Relaxation rate of a facilitated spin chain with additive rates

In equilibrium the sites of an infinite chain independently hold 0 or 1, with probabilities 1/4 and 3/4. Site i is redrawn at a rate equal to the number of the sets {i − 1, i + 3} and {i + 1, i + 3} that hold only 1's. Bound the generator's gap Δ.

All bounds are rounded outwards (lower ones down, upper ones up). The percentage after “at least” comes from the printed bounds, and is rounded down.

Minus the generator is H = Σhᵢ, where hᵢ = g(1 − average over site i), and the rate g depends on the context, which is written with a dot for that site. A site with 111 on its right is always mobile, so that string can spread to free any site, and only constants are invariant.

On 2 free sites (in parentheses) between fixed ones, the nonzero blocks of H are
0(00,01)101 (and 7 more with this spectrum): [[3,−3], [−1,1]]/4, eigenvalues 0, 1
0(00,01,10,11)111 (and 1 more with this spectrum): [[3,−3,0,0], [−1,4,0,−3], [0,0,6,−6], [0,−1,−2,3]]/4, characteristic polynomial x(16x³ − 64x² + 75x − 24), eigenvalues 0, 0.523, 1.35, 2.13
0(01,10,11)011: [[3,0,−3], [0,3,−3], [−1,−1,2]]/4, eigenvalues 0, 3/4, 5/4
0(10,11)101 (and 3 more with this spectrum): [[3,−3], [−1,1]]/2, eigenvalues 0, 2
1(00,01,10,11)111: [[6,−3,−3,0], [−1,7,0,−6], [−1,0,7,−6], [0,−2,−2,4]]/4, characteristic polynomial x(4x − 7)(4x² − 17x + 16), eigenvalues 0, (17 − √33)/8, 7/4, (17 + √33)/8

On 3 free sites, the slowest blocks of H are
0(000,001)101 (and 13 more with this spectrum): [[3,−3], [−1,1]]/4, eigenvalues 0, 1
0(000,001,010,011,100,101,110,111)111: [[3,−3,0,0,0,0,0,0], [−1,4,0,−3,0,0,0,0], [0,0,9,−6,0,0,−3,0], [0,−1,−2,6,0,0,0,−3], [0,0,0,0,6,−3,−3,0], [0,0,0,0,−1,7,0,−6], [0,0,−1,0,−1,0,8,−6], [0,0,0,−1,0,−2,−2,5]]/4, characteristic polynomial x(2x − 3)(128x⁶ − 1344x⁵ + 5504x⁴ − 11136x³ + 11570x² − 5715x + 1002), eigenvalues 0, 0.372, 0.917, 1.41, 3/2, …
0(001,010,011)011 (and 2 more with this spectrum): [[3,0,−3], [0,3,−3], [−1,−1,2]]/4, eigenvalues 0, 3/4, 5/4
0(001,011,101,111)110 (and 3 more with this spectrum): [[3,−3,0,0], [−1,4,0,−3], [0,0,6,−6], [0,−1,−2,3]]/4, characteristic polynomial x(16x³ − 64x² + 75x − 24), eigenvalues 0, 0.523, 1.35, 2.13
0(010,011,110,111)101: [[9,−6,−3,0], [−2,5,0,−3], [−1,0,7,−6], [0,−1,−2,3]]/4, eigenvalues 0, 1, 2, 3

Upper bounds. A test function Σₓe^(ikx)uₓ gives Δ ≤ f/S, its Dirichlet form over its variance, per site. Below, [w] is 1 where the string w occurs and 0 elsewhere. For u = [000000] at k = 0, f sums probability × rate × |change|² over one direction of each move that contributes: 00000(1→0)101 27/262144 × 1/4 × 1; 00000(1→0)111 81/262144 × 1/4 × 1. S is the Fourier sum of the covariances at all distances, and both come from unrounded values. The best few distinct bounds from each length of string, with k the best multiple of π/2 or π/3 for each u:
u | mean | covariance at distance 0, 1, … | k | S | f | Δ ≤
[0] | 1/4 | 3/16 | 0 | 3/16 | 27/128 | 9/8
[00] | 1/16 | 15/256, 3/256 | 0 | 21/256 | 27/512 | 9/14
[01] | 3/16 | 39/256, −9/256 | π | 57/256 | 135/512 | 45/38
[000] | 1/64 | 63/4096, 15/4096, 3/4096 | 0 | 99/4096 | 27/2048 | 6/11
[001] | 3/64 | 183/4096, −9/4096, −9/4096 | π/3 | 183/4096 | 189/4096 | 63/61
[0000] | 1/256 | 255/65536, 63/65536, 15/65536, 3/65536 | 0 | 417/65536 | 27/16384 | 36/139
[00000] | 1/1024 | 0.000976, 0.000243, 0.0000601, 0.0000143, … | 0 | 1695/1048576 | 27/65536 | 144/565
[000000] | 1/4096 | 0.000244, 0.0000610, 0.0000152, 3.76×10⁻⁶, … | 0 | 6813/16777216 | 27/262144 | 192/757
Optimizing u on 2, 3, 7, 9 sites (2, 4, 64, 256 parameters, 0.3 s) gives Δ ≤ 0.637, 0.481, 0.160, 0.141 at k = 0.

Lower bounds. Let εₘ be the least nonzero level of m consecutive terms with the worst fixed boundary. Terms more than 3 apart commute, so their products are ≥ 0, and ‖h‖ ≤ 2. Squaring the block and adding its translates, as Knabe did, then gives Δ ≥ (mεₘ − 3² × 2)/(m − 3), which no length below makes positive. More flexibly, a semidefinite program makes Σᵢⱼhᵢhⱼ/(m − |i − j|) − γΣhᵢ/m + Y⊗1 − 1⊗Y ≥ 0 on the block, where Y acts on the excited states of m − 1 terms, within each class of strings that they connect. Over all translates Y cancels and only distant products are missing, so H² ≥ γH and Δ ≥ γ.
m | largest matrix | εₘ ≥ | that boundary | unknowns in Y | γ | seconds
4 | 16 | 0.2822 | 0…111 | 131 | fails (≈ −0.19) | 0.06
5 | 32 | 0.2241 | 0…111 | 571 | fails (≈ −0.052) | 0.2
6 | 64 | 0.1908 | 0…111 | 2342 | fails (≈ −0.021) | 4
7 | 128 | 0.1702 | 0…111 | – | not run | 0.09
8 | 256 | 0.1562 | 0…111 | – | not run | 0.2

So Δ ≤ 0.141, and none of these lower bounds is positive. The level ε₈ exceeds Δ by at least 10%.